Classical spins with Kitaev and Dzyaloshinskii–Moriya terms on the fcc lattice, with J₁, K₁ and D₁

The infinite fcc lattice consists of the integer points (x, y, z) with x + y + z even, with metric R² = x² + y² + z². Each site has a classical unit vector S in three dimensions, and each pair of class 1 has the energy J₁ S·S′ + K₁ S_γS′_γ + D₁ n·(S×S′). For the separation (x, y, z) from S to S′, n is the shortest integer vector along it, and γ is the axis on which n vanishes.

class | R² | example | pairs per site
1 | 2 | (0,0,0) to (1,1,0) | 6

Bound the ground-state energy per site, E₀, for (J₁, K₁, D₁) = (2, 1, −1), (3, −4, 6), (−3, −1, 3) and (−4, −2, −5).

Decimal bounds, including those on singular values, are rounded outwards (lower ones down, upper ones up). Gaps come from the printed bounds.

The Luttinger–Tisza method relaxes |S| = 1 on every site to ⟨|S|²⟩ = 1 on average. The energy is then a quadratic form in Fourier modes, so E₀ ≥ min λ(k), where λ is the lowest eigenvalue of Λ = ½ Σ M e^(ik·r), summed over the separations r, with M the matrix of a bond S·MS′. Here k·r = ux + vy + wz. The nonzero upper entries are
Λ(x,x) = 2J₁(cos u cos v + cos u cos w + cos v cos w) + 2K₁ cos v cos w
Λ(x,y) = 2D₁(i cos u sin w + i cos v sin w)
Λ(x,z) = −2D₁(i cos u sin v + i sin v cos w)
Λ(y,y) = 2J₁(cos u cos v + cos u cos w + cos v cos w) + 2K₁ cos u cos w
Λ(y,z) = 2D₁(i sin u cos v + i sin u cos w)
Λ(z,z) = 2J₁(cos u cos v + cos u cos w + cos v cos w) + 2K₁ cos u cos v

Symmetric points of the zone, with some exact eigenvalues, are:
k₁ = (0°, 0°, 0°): 6J₁ + 2K₁ (×3)
k₂ = (180°, 0°, 0°): −2J₁ − 2K₁ (×2), 2K₁ − 2J₁
k₃ = (180°, 90°, 0°): −2J₁ − 2K₁, −2J₁ (×2)
k₄ = (90°, 90°, 90°): 0 (×3)

For (2, 1, −1), the largest singular value of M is at most 3.373 in class 1, so term by term E₀ ≥ −6·3.373 ≥ −20.24.
In floating point, λ = 14, −6, −6, 0 at the symmetric points. The least found is −6.7703, at k = (158.2°, 0°, 0°). A grid of N steps along each reciprocal period misses at most B(2π/N)²/8, where B sums bounds on Λ's second derivatives in those phases. With B = 33, the grids N = 8, 64, 8192 (refined only where needed, in interval arithmetic) have the least λ = −6.5355, −6.7695, −6.7703, and so prove E₀ ≥ −9.1, −6.810, −6.7704, in 1 s.
Coplanar spins, optimized in the 7-site cell with periods (1,1,0), (1,−1,0), (1,0,7) (directions not listed), have energies per site, coupling by coupling, of (−3.2078, −1.8019, −1.7355) and E ≤ −6.7452. Coplanar spins at azimuth k·r on the site at r, with k = (158.2°, 0°, 0°), all at polar angle 90° (as whenever none is given), turning right-handedly about (1,0,0) and averaged over a common phase, have energies (−3.42789, −1.85697, −1.48547) and E ≤ −6.7703. So −6.7704 ≤ E₀ ≤ −6.7703. Relative to the size of the upper bound, the gaps were 199% (terms) and 0.0015% (Luttinger–Tisza, all from the grid and rounding).

For (3, −4, 6), the largest singular value of M is at most 10.545 in class 1, so term by term E₀ ≥ −6·10.545 ≥ −63.27.
Here λ = 10, −14, −6, 0 at the symmetric points. The least found is −18.4826, at k = (78.6°, 65.4°, 0°). With B = 93, the grids N = 8, 64, 8192 have the least λ = −18.4628, −18.4794, −18.4826, and so prove E₀ ≥ −25.7, −18.60, −18.4827, in 10 s.
Coplanar spins, optimized in the 5-site cell with periods (1,0,1), (0,2,0), (−2,1,3) (directions not listed), have energies (4.2789, −1.6436, −21.1125) and E ≤ −18.4772. So −18.4827 ≤ E₀ ≤ −18.4772. The gaps were 242% (terms) and 0.030% (Luttinger–Tisza).

For (−3, −1, 3), the largest singular value of M is 6 in class 1, so term by term E₀ ≥ −6·6 = −36.
Here λ = −20, 4, 6, 0 at the symmetric points. The least found is −24.4391, at k = (40.6°, 0°, 0°). With B = 66, the grids N = 8, 64, 256 have the least λ = −24.4195, −24.4385, −24.4390, and so prove E₀ ≥ −29.6, −24.519, −24.4440, in 2 s.
Coplanar spins, optimized in the 8-site cell with periods (1,0,1), (0,1,1), (5,5,−6) (directions not listed), have energies (−15.36396, −1.70711, −7.34847) and E ≤ −24.4195. Coplanar spins with k = (0°, 0°, −40.6°), turning right-handedly about (0,0,1) and averaged over a common phase, have energies (−15.11126, −1.51854, −7.80929) and E ≤ −24.4390. So −24.4440 ≤ E₀ ≤ −24.4390. The gaps were 47% (terms) and 0.020% (Luttinger–Tisza, all from the grid and rounding).

For (−4, −2, −5), the largest singular value of M is at most 9.661 in class 1, so term by term E₀ ≥ −6·9.661 ≥ −57.97.
Here λ = −28, 4, 8, 0 at the symmetric points. The least found is −36.3097, at k = (31.7°, 31.7°, 0°). With B = 102, the grids N = 8, 64, 8192 have the least λ = −36.2843, −36.3056, −36.30966, and so prove E₀ ≥ −44.2, −36.43, −36.3097, in 8 s.
Coplanar spins, optimized in the 8-site cell with periods (1,1,0), (1,−1,0), (0,0,8) (directions not listed), have energies (−19.3137, −2.8284, −14.1421) and E ≤ −36.2842. Coplanar spins with k = (31.7°, 31.7°, 0°), turning right-handedly about (1,1,0) and averaged over a common phase, have energies (−19.4040, −3.1494, −13.7539) and E ≤ −36.3073. So −36.3097 ≤ E₀ ≤ −36.3073. The gaps were 60% (terms) and 0.0066% (Luttinger–Tisza).